Onsager's bound for 41 ions in a round harmonic trap

41 classical point ions move in three dimensions: 6 of kind A (charge q = 3, stiffness s = 1), 15 of kind B (charge q = 1, stiffness s = 2) and 20 of kind C (charge q = 1, stiffness s = 8). A pair at distance r has the energy qq′/r, and the trap gives each particle qsρ²/2, where ρ is its distance from the centre. Enclose the lowest energy E₀.

Bounds are rounded outwards (lower ones down, upper ones up). Percentage gaps come from the printed bounds.

Onsager's idea is to smear each charge over a ball of radius a. By Newton's theorem that can only lower the repulsions, and it adds the self-energy 3q²/(5a). The result is a charged fluid, whose energy is convex in its density, so it can't lie below the fluid's equilibrium.

The fluid. A layer that encloses the charge y balances at ρ³ = y/s, and adds (3/2)(sy²)^(1/3) per unit charge, whose integral is 0.9(sy⁵)^(1/3). Stiffer kinds lie inside, with empty gaps between them.
kind | y | ρ | energy
C | 0 to 20 | 0 to 1.357 | 265.25
B | 20 to 35 | 2.154 to 2.596 | 257.55
A | 35 to 53 | 3.271 to 3.756 | 335.99
The total is 858.79.

Smearing also raises a particle's trap energy by (3/10)qsa². The two costs are least at a³ = q/s, when the ball has the fluid's density, and then total 0.9q²/a. The table uses the unrounded a.
kind | a | cost each | cost in all
A | 1.4422 | 5.61623 | 33.70
B | 0.7937 | 1.13393 | 17.01
C | 0.5 | 1.8 | 36.00
Subtracting 86.71 gives E₀ ≥ 772.0.

The best of 300 numerical descents gives 772.0 ≤ E₀ ≤ 786.9. Its particles lie at these ρ:
kind | fluid | crystal | 2a | median distance to the nearest particle of any kind
A | 3.27–3.76 | 6 at 3.29–3.30 | 2.88 | 2.37
B | 2.15–2.60 | 15 at 2.40–2.44 | 1.59 | 1.56
C | 0.00–1.36 | 1 at 0.004, 19 at 0.99–1.03 | 1.00 | 0.78

Overlapping balls account for 1.0% of the gap (uncertified, from unrounded values): 56 CC pairs within 1.00, the closest at 0.77. The rest is the smeared crystal's energy above the fluid's. Relative to the correlation energy, 71.89, by which the crystal undercuts the 858.79 of the fluid, the gap is 21%. Other shapes, each at its best size, do no better:
smearing | lower bound | gap
hollow spheres | 767.7 | 27%
Gaussian clouds | 769.1 | 25%
balls of one radius, 0.754 | 752.4 | 48%

By the virial theorem the trap holds a third of E₀, so in any ground state its energy is between 257.3 and 262.3.